Forces and potentials from energy bounds for ¹A₁, ³B₂ and ¹B₂ in LiH₄⁵⁺ (twisted bow tie, R = 1.5 bohr)

Two electrons move in the continuum around fixed nuclei: the equilateral triangles Li–H(1)–H(2) and Li–H(3)–H(4), of side R, point in opposite directions from Li, in perpendicular planes, where R = 1.5. In atomic units Ĥ = h₁ + h₂ + 1/r₁₂, with h = −∇²/2 − 3/r_Li − 1/r_H(1) − 1/r_H(2) − 1/r_H(3) − 1/r_H(4). Energies omit the nuclear repulsion, 2·1/1.5 + 4·3/1.5 + 4·1/2.806 ≈ 10.759. The point group is D2d, with Li at (0, 0, 0) and H(1) at (0.53, −0.53, 1.30) and the others placed by symmetry. In each of the sectors ¹A₁ (totally symmetric), ³B₂ (transforming like z) and ¹B₂, the levels are E₀ ≤ E₁ ≤ …, with each multiplet counted once. What does an enclosure of E₀ prove about the exact state?

Bounds are rounded outwards (lower ones and ρ down, upper ones up), and the factor 2λ + 2c − s is rounded up. Relative widths come from the printed numbers.

Certified lower bounds on the levels of h include −7.172 (1a₁), −4.023 (1b₂), −3.621 (2a₁), −2.455 (3a₁), −2.161 (2b₂) and −2.103 (3b₂). Their sums bound the levels of Ĥ, as the repulsion is positive. Bazley's projection, 1/r₁₂ ≥ (Q r₁₂ Q)⁻¹ with Q spanned by the pairs of 42 orbitals, restores part of it:

sector | some low configurations without repulsion | Bazley's E₀ ≥ | Bazley's E₁ ≥
¹A₁ | (1a₁)² −14.344, 1a₁ 2a₁ −10.793, 1a₁ 3a₁ −9.627 | −12.756 | −9.990
³B₂ | 1a₁ 1b₂ −11.195, 1a₁ 2b₂ −9.333, 1a₁ 3b₂ −9.275 | −10.462 | −8.813
¹B₂ | 1a₁ 1b₂ −11.195, 1a₁ 2b₂ −9.333, 1a₁ 3b₂ −9.275 | −10.373 | −8.779

A normalized ψ of K correlated Gaussians has λ = ⟨Ĥ⟩ and r = (Ĥ − λ)ψ. Even with half its kinetic energy, h is certified to stay above −13. So with T the electrons' kinetic energy and any s > 0, Ĥ + c ≥ (T + s)/2 for c = 26 + s/2. Given ρ ≤ E₁ and μ ≥ ⟨r|(Ĥ + c)⁻¹|r⟩, the weighted Temple inequality bounds λ − E₀ by ε = μ(ρ + c)/(ρ − λ). Where Bazley's bound on E₀ is closer, ε is the distance to that. The part χ of ψ orthogonal to the exact state lies above ρ and has ⟨χ|Ĥ − E₀|χ⟩ ≤ ε, so ‖χ‖² ≤ b = ε/(ρ − λ) and ⟨χ|T|χ⟩ ≤ τ = 2ε + (2λ + 2c − s)b. By hydrogen's inequality ⟨χ|1/r|χ⟩ ≤ ‖χ‖‖∇χ‖, its 1/r₁₂ is at most √(bτ), and its Σ1/r over both electrons twice that. For an operator A ≥ 0, √⟨A⟩ obeys the triangle inequality, so the exact mean lies between the two values (√⟨ψ|A|ψ⟩ ± √⟨χ|A|χ⟩)², once the larger is divided by 1 − b. Each step is rounded outwards, with μ covering the rounding of λ, and each ± has one more unit in its last digit for the rounding of the root before it.

¹A₁ has ρ = −9.99, s = 5 and c = 28.5. Some smaller bases give:

K | λ | μ | ε | b | τ | √(T in ψ) ± √τ | exact T
16 | −12.6245 | 0.00368 | 0.0259 | 0.00984 | 0.316 | 2.698 ± 0.564 | [4.5, 10.8]
32 | −12.62593 | 0.000339 | 0.00239 | 0.000907 | 0.0291 | 2.698 ± 0.172 | [6.3, 8.3]
64 | −12.626055 | 2.19×10⁻⁵ | 0.000154 | 5.85×10⁻⁵ | 0.00188 | 2.6982 ± 0.0435 | [7.04, 7.52]

At K = 128 (87 s), λ = −12.6260631 and μ = 1.92×10⁻⁶. Rounding up, ε = 0.0000135, b = 0.0000135/2.6360631 = 5.13×10⁻⁶, τ = 2·0.0000135 + 26.75·5.13×10⁻⁶ = 0.000165 and √(bτ) = 2.91×10⁻⁵.

A | mean in ψ | its root ± √(bound in χ) | exact mean | relative width
T | 7.28014 | 2.6982 ± 0.0130 | [7.21, 7.36] | 2.1%
1/r₁₂ | 1.564031 | 1.25061 ± 0.00541 | [1.550, 1.578] | 1.8%
Σ1/r_Li | 5.364842 | 2.31621 ± 0.00764 | [5.329, 5.401] | 1.3%
Σ1/r_H(1) | 1.343928 | 1.15928 ± 0.00764 | [1.326, 1.362] | 2.7%

³B₂ has ρ = −8.813, s = 5 and c = 28.5. Some smaller bases give:

K | λ | μ | ε | b | τ | √(T in ψ) ± √τ | exact T
16 | −10.4465 | 0.00484 | 0.0155 | 0.00949 | 0.327 | 2.413 ± 0.573 | [3.3, 9.1]
32 | −10.44836 | 0.000636 | 0.00766 | 0.00469 | 0.162 | 2.413 ± 0.404 | [4.0, 8.0]
64 | −10.448598 | 7.58×10⁻⁵ | 0.000913 | 0.000559 | 0.0193 | 2.413 ± 0.140 | [5.1, 6.6]

At K = 128 (79 s), λ = −10.448625 and μ = 1.28×10⁻⁵. Rounding up, ε = 0.000155, b = 0.000155/1.635625 = 9.48×10⁻⁵, τ = 2·0.000155 + 31.11·9.48×10⁻⁵ = 0.00326 and √(bτ) = 0.000556.

A | mean in ψ | its root ± √(bound in χ) | exact mean | relative width
T | 5.82306 | 2.4131 ± 0.0572 | [5.55, 6.11] | 9.6%
1/r₁₂ | 0.71419 | 0.8451 ± 0.0237 | [0.674, 0.755] | 11%
Σ1/r_Li | 3.74182 | 1.9344 ± 0.0335 | [3.61, 3.88] | 7.2%
Σ1/r_H(1) | 1.44010 | 1.2000 ± 0.0335 | [1.36, 1.53] | 12%

¹B₂ has ρ = −8.779, s = 5 and c = 28.5. Some smaller bases give:

K | λ | μ | ε | b | τ | √(T in ψ) ± √τ | exact T
16 | −10.3416 | 0.00589 | 0.0314 | 0.0201 | 0.693 | 2.437 ± 0.834 | [2.5, 11.0]
32 | −10.3438 | 0.000849 | 0.0107 | 0.00684 | 0.236 | 2.437 ± 0.487 | [3.8, 8.7]
64 | −10.344177 | 7.80×10⁻⁵ | 0.000983 | 0.000629 | 0.0217 | 2.437 ± 0.149 | [5.2, 6.7]

At K = 128 (100 s), λ = −10.344205 and μ = 1.04×10⁻⁵. Rounding up, ε = 0.000132, b = 0.000132/1.565205 = 8.44×10⁻⁵, τ = 2·0.000132 + 31.32·8.44×10⁻⁵ = 0.00291 and √(bτ) = 0.000496.

A | mean in ψ | its root ± √(bound in χ) | exact mean | relative width
T | 5.94081 | 2.4374 ± 0.0541 | [5.68, 6.21] | 8.9%
1/r₁₂ | 0.78150 | 0.8840 ± 0.0224 | [0.742, 0.822] | 10%
Σ1/r_Li | 3.77693 | 1.9434 ± 0.0316 | [3.65, 3.91] | 6.9%
Σ1/r_H(1) | 1.43393 | 1.1975 ± 0.0316 | [1.35, 1.52] | 12%

The total energy E is E₀ ∈ [λ − ε, λ] plus the centres' own [10.7587, 10.7588]. The virial theorem gives the force on a uniform stretch, −R dE/dR = E + ⟨T⟩:

state | E | E + ⟨T⟩ | dE/dR | the frame tends to
¹A₁ | [−1.8674, −1.8672] | [5.3426, 5.4928] | [−3.67, −3.56] | expand
³B₂ | [0.3099, 0.3102] | [5.8599, 6.4202] | [−4.29, −3.90] | expand
¹B₂ | [0.4143, 0.4146] | [6.0943, 6.6246] | [−4.42, −4.06] | expand

The exact means are ordered (with overlapping ones in braces) as follows.
T: {³B₂, ¹B₂} < ¹A₁
1/r₁₂: {³B₂, ¹B₂} < ¹A₁
Σ1/r_Li: {³B₂, ¹B₂} < ¹A₁
Σ1/r_H(1): {¹A₁, ¹B₂, ³B₂}